Bound states of a waveguide link with two leads

· · A · · · ·
· · B C · · ·
· · · D · · ↑
· · E F G H I
· · J · · K ·
L M N · · · ·
↓ · O · · · ·

The lettered columns are 2, 1, 1, 2, 1, 2 and 2 wide, and the rows, from the top, 1, 1, 1, 2, 2, 2 and 2 high. Each arrow continues its row or column to infinity. With hard walls, bound the eigenvalues λₙ of −∇² below the continuum.

Bounds are rounded outwards (lower ones down, upper ones up). Gaps and binding energies come from the printed numbers.

The leads are 2 wide, so the continuum's edge is π²/4 = 2.467401. Hersch's method gives each shared border its own number p, and adds p∫ψ² over that border to the energy on one side and −p∫ψ² on the other, which changes nothing in total. Each piece then separates into intervals with these Robin coefficients at their ends (∞ at walls), and λ₁ is at least the lowest piece's level. The table gives each interval's two coefficients and its ground state, with rounded constants and coordinates measured within the piece, and adds up the exact levels, each rounded down.

piece | x ends: ground state | y ends: ground state | level ≥
A | (∞, ∞): sin(πx) | (−2.8, ∞): sinh(2.78(1−y)) | 9.869 − 7.720 = 2.149
B | (∞, −2.1): sinh(2.03x) | (∞, 2.8): sin(2.43y) | −4.116 + 5.892 = 1.776
C | (2.1, ∞): sin(1.29(2−x)) | (−1, ∞): (1−y) | 1.675
D | (∞, ∞): sin(πx/2) | (−0.9, 1): sinh(0.881(1−y) + 1.4) | 2.467 − 0.776 = 1.691
E | (∞, −1): x | (2.8, ∞): sin(1.35(2−y)) | 1.813
F | (1, 0.1): sin(0.599x + 0.54) | (∞, 0.9): sin(1.12y) | 0.358 + 1.261 = 1.619
G | (−0.1, −0.6): cosh(0.907x − 0.11) | (∞, ∞): sin(πy/2) | −0.823 + 2.467 = 1.644
H | (0.6, 0.2): cos(0.572x − 0.81) | (0.9, ∞): sin(1.12(2−y)) | 0.327 + 1.261 = 1.588
I | (−0.2, ∞): sin(0.632(2−x)) | (∞, 0.91): sin(1.13y) | 0.399 + 1.266 = 1.665
J | (∞, ∞): sin(πx) | (1.4, −2.8): cosh(2.80y + 0.55) | 9.869 − 7.841 = 2.028
K | (∞, ∞): sin(πx/2) | (∞, −0.9): sinh(0.839y) | 2.467 − 0.705 = 1.762
L | (∞, −0.2): sin(0.632x) | (0.91, ∞): sin(1.13(2−y)) | 0.399 + 1.266 = 1.665
M | (0.2, −0.7): cosh(0.872x + 0.23) | (∞, ∞): sin(πy/2) | −0.761 + 2.467 = 1.706
N | (0.7, ∞): sin(1.92(1−x)) | (2.8, −1.4): sinh(1.40y + 0.55) | 3.687 − 1.951 = 1.736
O | (∞, ∞): sin(πx) | (∞, −2.8): sinh(2.80y) | 9.869 − 7.840 = 2.029

The leads at I and L, with p = −0.91, have π²/4 − 0.91² ≥ 1.639. So λ₁ ≥ 1.588.

Cutting off a lead 1.5 widths down with a Robin wall of coefficient κ leaves a tail that costs at least its threshold minus κ². So λₙ is at least the smaller of that and the cut region's n-th level, which finite elements bound by Lehmann–Goerisch. The same functions, with tails that decay at the rate κ, give upper bounds. Binding is the edge minus the upper bound.

n | κ | lower | upper | binding/edge | gap/binding
1 | 0.7652 | 1.88152 | 1.88162 | 23.7% | 0.017%
2 | 0.5687 | 2.14369 | 2.14389 | 13.1% | 0.062%
3 | 0.3754 | 2.32631 | 2.32640 | 5.71% | 0.064%

Neumann cuts at the arrows' tails leave level 4 at or above 2.635, so exactly three levels lie below the edge. The maps give the trial probabilities in percent (uncertified), with the sign of ψ, or ± where both signs matter.

n = 1, with 3% in the leads:
 ·  · <1  ·  ·  ·  ·
 ·  · <1 <1  ·  ·  ·
 ·  ·  ·  3  ·  ·  ·
 ·  ·  1 16 10 45 14
 ·  · <1  ·  ·  8  ·
<1 <1 <1  ·  ·  ·  ·
 ·  · <1  ·  ·  ·  ·

n = 2, with 4% in the leads:
  ·   ·  <1   ·   ·   ·   ·
  ·   ·  <1  +2   ·   ·   ·
  ·   ·   · +12   ·   ·   ·
  ·   ·  +4 +50  +3 −11 −12
  ·   ·  <1   ·   ·  −2   ·
 <1  <1  <1   ·   ·   ·   ·
  ·   ·  <1   ·   ·   ·   ·

n = 3, with 36% in the leads:
  ·   ·  <1   ·   ·   ·   ·
  ·   ·  <1  <1   ·   ·   ·
  ·   ·   ·  <1   ·   ·   ·
  ·   ·  <1  <1  <1  <1  <1
  ·   ·  <1   ·   ·  <1   ·
+49 +13  +2   ·   ·   ·   ·
  ·   ·  <1   ·   ·   ·   ·